Error bounds on the spatial extent of triplet CN₂

CN₂ is linear, in the order N–C–N along z. It has N–C = 1.23 Å. Ĥ is the Coulomb Hamiltonian of 8 electrons (12 more are frozen) in 9 orbitals: 3σu² 1πu⁴ 1πg² of Hartree–Fock (ROHF) in cc-pVDZ, and the 4 virtual combinations closest to the STO-3G space. Its rounded integrals define a finite-basis problem, not the continuum one. Energies are in mEh, with totals counted from E(ROHF) = −146.659 Eh. The spin-averaged Fock levels are 3σu −621 (92% on N), 1πu −571 (52% on N), 1πg −246 (100% on N), 2πu 320 (52% on C), 5σg 548 (54% on C) and 4σu 1244. Percentages are uncertified weights of orbitals on sets of like atoms and, below, of vectors in excitations i → a of the ROHF determinant (only the largest are listed).

ψ is the lowest of 950 ³B₁g states (in D₂h), and A is the spatial extent, Σr² over the 8 active electrons, about the centre of nuclear charge (in a₀²). Operators are projected on these states. Enclose ⟨A⟩ in ψ from the means E, a and standard deviations σ, Δ of Ĥ, A in trial states φ: configuration interaction with at most a given number of unpaired electrons, the seniority. A sharp floor under the second level may be used. Bounds are rounded outwards. Widths are taken from the printed bounds; other table entries, intermediate steps and diagnostics use unrounded values.

As an exception, ratios quoted in the text come from the printed numbers. Bounds on sin θ are rounded up, and the worst-case cos θ down.

The one-electron matrix of A has the rounded eigenvalues 2.63, 2.8 (×2), 4.15, 7.65 (×2), 7.66 (×2), 10.22. Filling the unrounded ones from either end with 5 up spins and 3 down spins gives A₋ = 28.2 ≤ A ≤ A₊ = 66.4. Shell by shell, ROHF gives 2×9.449 (3σu) + 4×5.467 (1πu) + 2×7.661 (1πg) ≈ 56.09. The determinant's Δ² = 4×2.41² (1πu → 2πu) + 2×2.30² (3σu → 4σu) ≈ 5.8², and its σ² = 442² is 36% 1πu → 2πu, 23% 1πu² → 2πu² and 12% 3σu 1πu → 2πu 4σu. The second ³B₁g level (49% 1πu² → 1πg²), rounded down, is β = 193. A verified Cholesky factorization of Ĥ − β plus a rank-one term proves that only ψ lies below it (this step needs the whole matrix, and is not timed below).

Write ψ = φ cos θ + χ sin θ, with χ ⊥ φ. Any admixture of levels above β adds to the spread of φ's energy, so (Temple, Eckart) tan θ ≤ σ/(β − E), which for seniority 2 is 283.6/(193 + 73.0): at worst, sin θ = 0.730 and cos θ = 0.6834. If B ⪰ 0 has mean b in φ, Cauchy–Schwarz gives ⟨B⟩ ≥ ⟨ψ|B|φ⟩²/b ≥ (b cos θ − Δ sin θ)²/b for a positive bracket (Weinhold). Here a = 56.11 and Δ = 5.438. For B = A − 28.2 the bracket is 27.91×0.6834 − 5.438×0.730 = 15.10, so ⟨A⟩ ≥ 28.2 + 15.10²/27.91 ≈ 36.3. For B = 66.4 − A the bracket is 10.29×0.6834 − 5.438×0.730 = 3.06, so ⟨A⟩ ≤ 66.4 − 3.06²/10.29 ≈ 65.5.

The same steps for each trial state, with the milliseconds taken to find it, give:
φ | dimension | ms | E | σ | a | Δ | sin θ ≤ | lower | upper
ROHF | 1 | <0.1 | 0.0 | 442 | 56.09 | 5.82 | 0.917 | 29.4 | A₊
seniority 2 | 175 | 2 | −73.0 | 284 | 56.11 | 5.44 | 0.730 | 36.3 | 65.5
seniority 4 | 625 | 33 | −119.5 | 209 | 56.03 | 5.30 | 0.556 | 42.8 | 63.3
seniority 6 | 922 | 120 | −144.1 | 29.7 | 55.96 | 4.84 | 0.0879 | 54.9 | 56.9

Every interval contains the ROHF value, 56.09, so the direction of the correlation shift is not decided. The width at seniority 6 is 16 times 0.128, the distance from ROHF's 56.089 to the uncertified true 55.961.

Diagonalization (uncertified) gives E₀ = −144.40 and ⟨A⟩ = 55.961, and locates the slack. For some of the trial states, the table compares the bound on sin θ that an exact E₀ would allow with the true value, and then shows what the error χ is made of and how much it changes ⟨A⟩:
φ | E − E₀ | Eckart's √((E − E₀)/(β − E₀)) | true sin θ | χ | unsigned cosine of χ and (A − a)φ | linear term, sin 2θ ⟨χ, Aφ⟩ | ⟨A⟩ − a
seniority 2 | 71 | 0.47 | 0.29 | 65% singles | 0.020 | −0.061 | −0.15
seniority 4 | 25 | 0.28 | 0.13 | 90% doubles | 0.029 | −0.040 | −0.069
seniority 6 | 0.31 | 0.031 | 0.011 | 95% triples | 0.035 | 0.0036 | 0.0029

At seniority 4, the bound on sin θ is 4.3 times the truth: it allows for an error only 337 above E₀, while the root-mean-square excitation is 1620. For seniority 4, (A − a)φ is 91% singles and χ mainly doubles, and taking the two as parallel overstates the linear term 34-fold.

With seniority 6's sin θ ≤ 0.0879, other observables are bounded too:
observable | range | ROHF | a | Δ | lower | upper
number of promoted electrons, the total occupation of the orbitals that ROHF leaves empty | [0, 7] | 0 | 0.15 | 0.471 | 0.08 | 0.29
quadrupole moment Θ_zz, ½Σq(3z² − r²) over all charges q, about the centre of nuclear charge (in ea₀²) | [−18.9, 21] | −3.4 | −3.5 | 5.48 | −4.6 | −2.3

Varying N–C, with new orbitals, seniority 6 gives:
N–C | β − E | σ | sin θ ≤ | range | a | Δ | lower | upper
1.10 Å | 449 | 23.0 | 0.0512 | [25.4, 57.7] | 48.94 | 4.07 | 48.46 | 49.37
1.23 Å | 337 | 29.7 | 0.0879 | [28.2, 66.4] | 56.0 | 4.84 | 54.9 | 56.9
1.40 Å | 225 | 39.5 | 0.173 | [32.3, 78.8] | 65.4 | 5.92 | 62.3 | 67.8
1.50 Å | 176 | 45.2 | 0.250 | [34.8, 86.6] | 71.2 | 6.58 | 65.7 | 75.2

So ⟨A⟩ rises at each step up to 1.40 Å.